Relaxation rate of a birth–death process with self-repressed production

A count n = 0, 1, 2, … rises by one at rate b(n) = 0.25n + 40/(n + 6) (division + self-repressed production) and falls by one at rate d(n) = 0.25n + 0.25n(n − 1) (decay + pairwise competition). Bound the generator's gap Δ, with no cut-off on n.

Bounds are rounded outwards (lower ones down, upper ones up), and the constant B in Hardy's inequality is rounded up. Percentages come from the printed bounds.

For any observable f, the differences f(n+1) − f(n) decay under a tridiagonal matrix whose row n is −d(n), a(n) = b(n) + d(n+1), −b(n+1). Constants drop out, so its lowest level is Δ. A positive trial vector with successive ratios v(n) gives Chen's Barta-type bound Δ ≥ inf κ(n), κ = a(n) − d(n)/v(n−1) − b(n+1)v(n).
With v = 1, κ = (n³ + 13n² + 42n + 80)/[2(n + 6)(n + 7)], and runs 20/21, 17/14, 14/9, 35/18, 26/11, 185/66, …. Its least value is at n = 0, so Δ ≥ 20/21.

From π(n+1)/π(n) = b(n)/d(n+1), the equilibrium π runs 0.00055, 0.0146, 0.0872, 0.2132, 0.2768, 0.2214, 0.1202, 0.0474, 0.0143, 0.0034, …, with median 4. Hardy's inequality gives Δ ≥ 1/(4B), where B is the largest product of a tail's probability and the resistance Σ1/(πb) between it and the median. From the unrounded π, the largest on each side are 0.102 × 2.99 for n ≤ 2 and 0.186 × 1.65 for n ≥ 6. So Δ ≥ 1/(4 × 0.307) ≥ 0.814.

To force κ ≥ x, take p(n) = b(n+1)v(n) from the pivots p(n) = a(n) − x − b(n)d(n)/p(n−1):
n | b | d | a | p at x = 2.29, rounded down | at 2.31, up
0 | 20/3 | 0 | 83/12 | 4.62 | 4.61
1 | 167/28 | 0.25 | 195/28 | 4.35 | 4.34
2 | 5.5 | 1 | 7.75 | 4.19 | 4.18
3 | 187/36 | 2.25 | 331/36 | 4.11 | 4.09
4 | 5 | 4 | 11.25 | 4.09 | 4.06
5 | 215/44 | 6.25 | 611/44 | 4.12 | 4.06
6 | 29/6 | 9 | 205/12 | 4.23 | 4.06
7 | 251/52 | 12.25 | 1083/52 | 4.55 | 3.96
8 | 34/7 | 16 | 703/28 | 5.73 | 3.18
9 | 59/12 | 20.25 | 359/12 | – | −3.7
As p(8) ≥ b(9), continue with v = 1. Then κ(9 + j) − 2.29 ≥ (50j³ + 1771j² + 18851j + 57040)/[100(j + 15)(j + 16)] ≥ 0, so Δ ≥ 2.29. The pivot −3.7 shows that a finite block has a level at or below 2.31, so Δ ≤ 2.31.

The same two tests, with x optimized:
pivots kept | tail v | Δ ≥ | Δ ≤ | width over the best upper bound | seconds
2 | 1 | 1.20 | 5.72 | 196% | 0.1
4 | 1 | 1.78 | 3.69 | 83% | 0.1
6 | 1 | 2.17 | 2.65 | 21% | 0.1
7 | 1 | 2.260 | 2.44 | 7.8% | 0.09
9 | 1 | 2.2985 | 2.312 | 0.59% | 0.09
11 | 1 | 2.30069 | 2.30111 | 0.018% | 0.1
13 | 1 | 2.30074 | 2.30076 | <0.001% | 0.09

So 2.30074 ≤ Δ ≤ 2.30076, a width of under 0.001% of the upper bound. Hardy reaches 35% of that bound, and v = 1 reaches 41%. The test function n has ⟨b⟩/Var n ≈ 5.04/2.11, about 1.04 times that bound (uncertified).